Stability against breakup of charges (+2, +2, −1, −2) of masses (1.5, 1, 1, 1)

Four point charges move in continuous three-dimensional space, with H = Σ pᵢ²/2mᵢ + Σᵢ<ⱼ qᵢqⱼ/rᵢⱼ and ħ = 1. Particles 1 to 4 have charges +2, +2, −1, −2 and masses 1.5, 1, 1, 1. E is the bottom of the spectrum, at zero total momentum. Labels such as 13 name groups of particles. Is there a bound state, and by how much?

All bounds are rounded outwards (lower ones down, upper ones up), with T and the required −V rounded up. Percentages come from the printed numbers and, except the first trial function's, are rounded down.

By the HVZ theorem the continuum starts at the lowest breakup into two fragments. A trial energy proves binding only against lower bounds on those. A fragment with no attraction counts as 0, and a pair with attraction −g/r and ν = 1/mᵢ + 1/mⱼ has −g²/(2ν). Triples are bounded below by a verified local energy (Barta) or by their pairs. Upper bounds come from Gaussians or from their own breakups. Rounded outwards:
13: g = 2, ν = 5/3, energy −1.2
14: g = 4, ν = 5/3, energy −4.8
23: g = 2, ν = 2, energy −1
24: g = 4, ν = 2, energy −4
123: [−1.2020, −1.2000], not shown to be below its pair 13
124: [−4.8263, −4.8035], at least 0.072% below its pair 14
134: [−4.8066, −4.8000], not shown to be below its pair 14
234: [−4.0074, −4.0000], not shown to be below its pair 24

The breakups are:
fragments | their charges | energy
14 + 23 | 0, +1 | −5.8
13 + 24 | +1, 0 | −5.2
124 + 3 | +2, −1 | [−4.8263, −4.8035]
134 + 2 | −1, +2 | [−4.8066, −4.8000]
234 + 1 | −1, +2 | [−4.0074, −4.0000]
123 + 4 | +3, −2 | [−1.2020, −1.2000]
12 + 34 | +4, −3 | 0
The lowest is 14 + 23.

A first trial function is exp(−Σ aᵢⱼrᵢⱼ²), with a₁₃ = 0.0035, a₁₄ = 1.6, a₂₃ = 0.28, a₂₄ = 0.0076 and the rest zero. Its kinetic energy is (3/2)Σaν ≈ (3/2)(0.0035 × 5/3 + 1.6 × 5/3 + 0.28 × 2 + 0.0076 × 2) ≈ 4.87. Each ⟨1/r⟩ is √(8/(πΩ)), where Ω is the pair's resistance in a network of conductances aᵢⱼ: Ω₁₂ = 90.74, Ω₁₃ = 92.04, Ω₁₄ = 0.6241, Ω₂₃ = 3.541, Ω₂₄ = 90.50, Ω₃₄ = 91.81. The potential energy is 4 × 0.1675 − 2 × 0.1663 − 4 × 2.020 − 2 × 0.8480 − 4 × 0.1677 + 2 × 0.1665 ≈ −9.78. The total, about −4.91, is 15% short of −5.8000.

Sums of such Gaussians, with every aᵢⱼ locally optimized as a random search adds terms, under a growing cap on their widths, give in ball arithmetic the upper bounds U. Margins are relative, and rounded down.
Gaussians | U | margin below −5.8000 | seconds
1 | −4.91 | −15.4% | 0.04
3 | −5.61 | −3.28% | 0.1
8 | −5.78 | −0.345% | 0.4
20 | −5.7983 | −0.0294% | 0.8
60 | −5.8552 | 0.951% | 1.8
200 | −5.8597 | 1.02% | 10

U first passes −5.8000 with 60 Gaussians. The system is bound, by at least 0.0597. A separate splitting of H into triples gives E ≥ −6.327, so the binding energy is at most 0.527.

In the last trial state (⟨1/r⟩ is rounded so as to raise the energy, and ⟨r⟩ is uncertified):
pairs | qᵢqⱼ | ⟨1/r⟩ | ⟨r⟩ | ⟨r⟩ of the pair alone
12 | +4 | 0.64957 | 2.20 | –
13 | −2 | 0.70524 | 2.23 | 1.25
14 | −4 | 2.1415 | 0.748 | 0.625
23 | −2 | 0.95667 | 1.54 | 1.50
24 | −4 | 0.92212 | 2.04 | 0.750
34 | +2 | 0.63035 | 2.28 | –
Its potential energy is thus V ≤ −11.719, and its kinetic energy is found to be T ≤ 2.5068/m₁ + 0.84292/m₂ + 0.56607/m₃ + 2.7796/m₄. For other masses the same state, best dilated, gives E ≤ −V²/(4T). That proves binding if it's below each breakup whose fragments don't have opposite charges, since a 1/r tail binds any that do. For example:
change | T | E ≤ | those breakups ≥ | verdict
m₁ × 0.8 | 6.2776 | −5.469 | −5.364 (14 + 23) | bound
m₁ × 1.25 | 5.5256 | −6.213 | −6.218 (14 + 23) | undecided
m₂ × 0.8 | 6.0706 | −5.655 | −5.689 (14 + 23) | undecided
m₂ × 1.25 | 5.6913 | −6.032 | −5.912 (14 + 23) | bound
m₃ × 0.8 | 6.0014 | −5.720 | −5.689 (14 + 23) | bound
m₃ × 1.25 | 5.7466 | −5.974 | −5.912 (14 + 23) | bound
m₄ × 0.8 | 6.5547 | −5.238 | −5.174 (14 + 23) | bound
m₄ × 1.25 | 5.3039 | −6.473 | −6.455 (14 + 23) | bound
At the original masses it's enough that −V ≥ 11.660 > √(4 × 5.8598 × 5.8000). The repulsions add up to at most 3.859 and can only raise thresholds, so they could all be 1.5% stronger.

Suppose that only one level of the trial state's symmetry lay below ρ = −5.8000, which isn't proved. With the state's variance of 1.52 and ρ − U ≥ 0.0597, Temple's inequality would give E ≥ −5.85974 − 1.52/0.0597 ≥ −31.4, no better than −6.327. A further calculation, which weights the residual by the inverse kinetic energy (Lehmann and Goerisch), would give −5.9000. Without the hypothesis, this shows only that some level lies between that value and ρ.